O(2) quantum rotors on the chain

Each site of the infinite chain has a unit vector n with 2 components, whose squared angular momentum L² has levels l². A site has 2 neighbours.
H = ½ Σ L_i² − Σ_⟨ij⟩ n_i·n_j.
Bound the ground-state energy per site, e.

Bounds are rounded outwards (lower ones down, upper ones up). Gaps come from the printed bounds.

Write the coupling as −n·γn, where the matrix γ has 1/2 on bonds. Then −1 ≤ γ ≤ 1, and dropping L² gives e ≥ −1. Next give each bond the share |γ_ij| of its ends' kinetic energy. Its ground state is rotation invariant, and there it is |γ_ij| times the pendulum L² − 2 cos θ, with cos θ = n_i·n_j, which is tridiagonal on the zonal harmonics C_l, since cos θ C_l = ½(C_(l+1) + C_|l−1|). Its off-diagonal entries are negative, so putting any positive numbers in place of the C_l bounds it by the least ratio of a row's value to its C_l. Successive ratios C_l/C_(l−1) = 0.535, 0.202, 0.111, 1, 1, … give at least −1.072. The shares add up to ½ per site, so e ≥ −0.536.

Completing a square gives L_i² ≥ div F_i − F_i² for any tangent field F_i. For a matrix B = b(γ), let F_i be the part of (Bn)_i tangent to the sphere, and s = n_i·(Bn)_i. Then L_i² ≥ B_ii − s + s² − (Bn)_i², and s² − s ≥ −1/4. What is left of H is a quadratic form in unit vectors, which its extreme eigenvalue bounds, so
e ≥ ½ tr b − 1/8 − ½ max(b² + 2γ),
with the trace taken per site and the maximum over −1 ≤ γ ≤ 1. Closed walks give tr γ² = 2/2² = 1/2, tr γ⁴ = 6/2⁴ and tr γ⁶ = 20/2⁶, while tr γ = tr γ³ = tr γ⁵ = 0.
b = 1.152 − 0.868γ has tr b = 1.152 and b² + 2γ = 1.327104 + 0.000128γ + 0.753424γ² ≤ 2.0807, so e ≥ −0.590.
b = 1.383 − 0.874γ − 0.303γ² has tr b = 1.2315 and b² + 2γ = 1.912689 − 0.417484γ − 0.074222γ² + 0.529644γ³ + 0.091809γ⁴ ≤ 2.0425, so e ≥ −0.531.
b = 1.424 − 0.702γ − 0.337γ² − 0.218γ³ has tr b = 1.2555 and b² + 2γ = 2.027776 + 0.000704γ − 0.466972γ² − 0.147716γ³ + 0.419641γ⁴ + 0.146932γ⁵ + 0.047524γ⁶ ≤ 2.0281, so e ≥ −0.512.
The spherical model's b = √(2 − 2γ) has tr b ≥ 1.2731 by Gauss quadrature, so e ≥ −0.489, which is the spin-wave energy less 1/8.

From above, independent rotors with |ψ|² = exp(κ cos θ) have ⟨cos θ⟩ = m(κ) = I₁(κ)/I₀(κ) and energy (1/8)κm − m². At κ = 2.9, m = 0.8023 and e ≤ −0.352. Let h = 2γn. The Jastrow state |ψ|² = exp(½β Σ n·h) has, by parts, the energy ((1/8)β − ½)⟨n·h⟩. Take β = 1.5. Its bonds are independent, so ⟨n·h⟩ = 2m(1.5) ≥ 1.192, and e ≤ −0.372.

The table collects the lower bounds, by the degree of b. Gaps to −0.372 are relative to the best trial state's |e|, 0.372.
method | e ≥ | gap | seconds
single bonds | −0.536 | 44% | –
degree 1 | −0.590 | 59% | 0.005
degree 2 | −0.531 | 43% | 0.007
degree 3 | −0.512 | 38% | 0.01
degree 5 | −0.499 | 34% | 0.02
degree 8 | −0.493 | 33% | 0.06
square root | −0.489 | 31% | 0.07
So −0.489 ≤ e ≤ −0.372. Second-order perturbation theory gives −(1)/2 ≈ −0.500, below the proved floor. Spin waves give −1 + 1/2 × 1.273 ≈ −0.36, above a trial state.

With the coupling scaled, and the better lower bound's gap relative to the size of the upper bound:
factor | e ≥ (bonds) | e ≥ (square root) | e ≤ | state | gap
1/8 | −0.0153 | −0.0150 | −0.0077 | Jastrow | 95%
1/4 | −0.0571 | −0.0544 | −0.0303 | Jastrow | 80%
1/2 | −0.190 | −0.175 | −0.112 | Jastrow | 56%
2 | −1.327 | −1.225 | −1.059 | product | 16%
4 | −3.035 | −2.852 | −2.647 | product | 7.7%
16 | −14.05 | −13.58 | −13.23 | product | 2.6%